Quantum Max Cut on a tree with 9 vertices

On 9 qubits, hᵢⱼ = (1 − SWAPᵢⱼ)/2 projects on a singlet. Bound the top eigenvalue λ of Σ hᵢⱼ over the 8 edges 1–2, 2–3, 2–9, 4–5, 5–6, 6–7, 6–8, 8–9.

Bounds are rounded outwards (lower ones down, upper ones up). Percentages come from the printed bounds, and the share of λ that the matching achieves is rounded down.

Any state's score bounds λ from below. A maximum cut, {1,3,4,6,9} | {2,5,7,8}, takes every edge, and scores 8/2 as a product state. Singlets on the matching 2–3, 4–5, 6–7, 8–9 leave 1/4 on the other edges, and score 4 + 4/4 = 5.

From above, a star of d edges has Σh ≤ (d+1)/2, so the positive parts of 2⟨h⟩ − 1 form a fractional matching. Its dual, yᵢ + yⱼ ≥ 1 with y = 1 on {2,4,6,8} (0 elsewhere), gives λ ≤ (8 + 4)/2 = 6.

Squares of Hermitian operators are nonnegative, and expand by h² = h and {hᵢⱼ, hᵢₖ} = (hᵢⱼ + hᵢₖ − hⱼₖ)/2.
  (9 − 5(h₁₂ + h₂₃) − 3h₂₉)² = 81 − 45(h₁₂ + h₂₃) − 30h₂₉ − 12.5h₁₃ − 7.5(h₁₉ + h₃₉), weight 21
  (9 − 8h₄₅ − 3h₅₆)² = 81 − 68h₄₅ − 33h₅₆ − 12h₄₆, weight 14
  (10 − 3h₅₆ − 7h₆₇ − 4h₆₈)² = 100 − 34.5h₅₆ − 66.5h₆₇ − 44h₆₈ − 10.5h₅₇ − 6h₅₈ − 14h₇₈, weight 14
  (4 − 2h₆₈ − 3h₈₉)² = 16 − 9h₆₈ − 12h₈₉ − 3h₆₉, weight 36
  (7 − 3h₂₉ − 6h₈₉)² = 49 − 24h₂₉ − 39h₈₉ − 9h₂₈, weight 13
The weighted sum is ≥ 0, with constant 21×81 + 14×81 + 14×100 + 36×16 + 13×49 = 5448. Dropping non-edges, each coefficient of −h should reach 945:
  1–2, 2–3: 21×45 = 945
  2–9: 21×30 + 13×24 = 942, short by 3
  4–5: 14×68 = 952
  5–6: 14×33 + 14×34.5 = 945
  6–7: 14×66.5 = 931, short by 14
  6–8: 14×44 + 36×9 = 940, short by 5
  8–9: 36×12 + 13×39 = 939, short by 6
Since h ≤ 1, λ ≤ (5448 + 28)/945 < 5.7948.

Diagonalization certifies 5.58989 ≤ λ ≤ 5.58990. Measured from the lower end, the stars are 7.3% off and these squares 3.7%. At level k of a hierarchy, a semidefinite program finds the best sum of squares of degree-k polynomials in Paulis or swaps:
  Pauli level 1 (29 moments): λ ≤ 8.0001, 43% off
  swap level 1 (281 moments): λ ≤ 5.6113, 0.38% off
  Pauli level 2 (281 moments, 0.1 s): λ ≤ 5.5924, 0.045% off
  swap level 1 plus products of two edges (427 moments, 0.2 s): λ ≤ 5.58997, 0.0014% off

Uncertified ⟨h⟩ at swap level 1 (in brackets, the top eigenstate), for one edge of each symmetry class: 0.71 (0.72) on 1–2, 0.52 (0.49) on 2–9, 0.93 (0.94) on 4–5, 0.49 (0.48) on 5–6, 0.86 (0.87) on 6–7, 0.53 (0.51) on 6–8, 0.87 (0.87) on 8–9. The relaxation puts 4.005 on the 10 pairs within {4…8}, where a total spin ≥ 1/2 allows (5 − 1)(5 + 3)/8 = 4. That constraint alone gives 5.6110, closing 1% of the gap.

Total spin 9/2 scores 0. For each lower total spin S, the top eigenvalue, and its bound from swap level 1 with ⟨hS²⟩ = S(S+1)⟨h⟩ imposed:
  S = 7/2, irrep [8,1], dimension 9 − 1 = 8: 2.203; bound 2.206
  S = 5/2, irrep [7,2], dimension 36 − 9 = 27: 4.207; bound 4.247
  S = 3/2, irrep [6,3], dimension 84 − 36 = 48: 5.108; bound 5.233
  S = 1/2, irrep [5,4], dimension 126 − 84 = 42: 5.590; bound 5.612
Only S = 1/2 has a bound reaching λ.

By the printed squares alone, the matching achieves 5/5.7948 ≥ 86.2% of λ.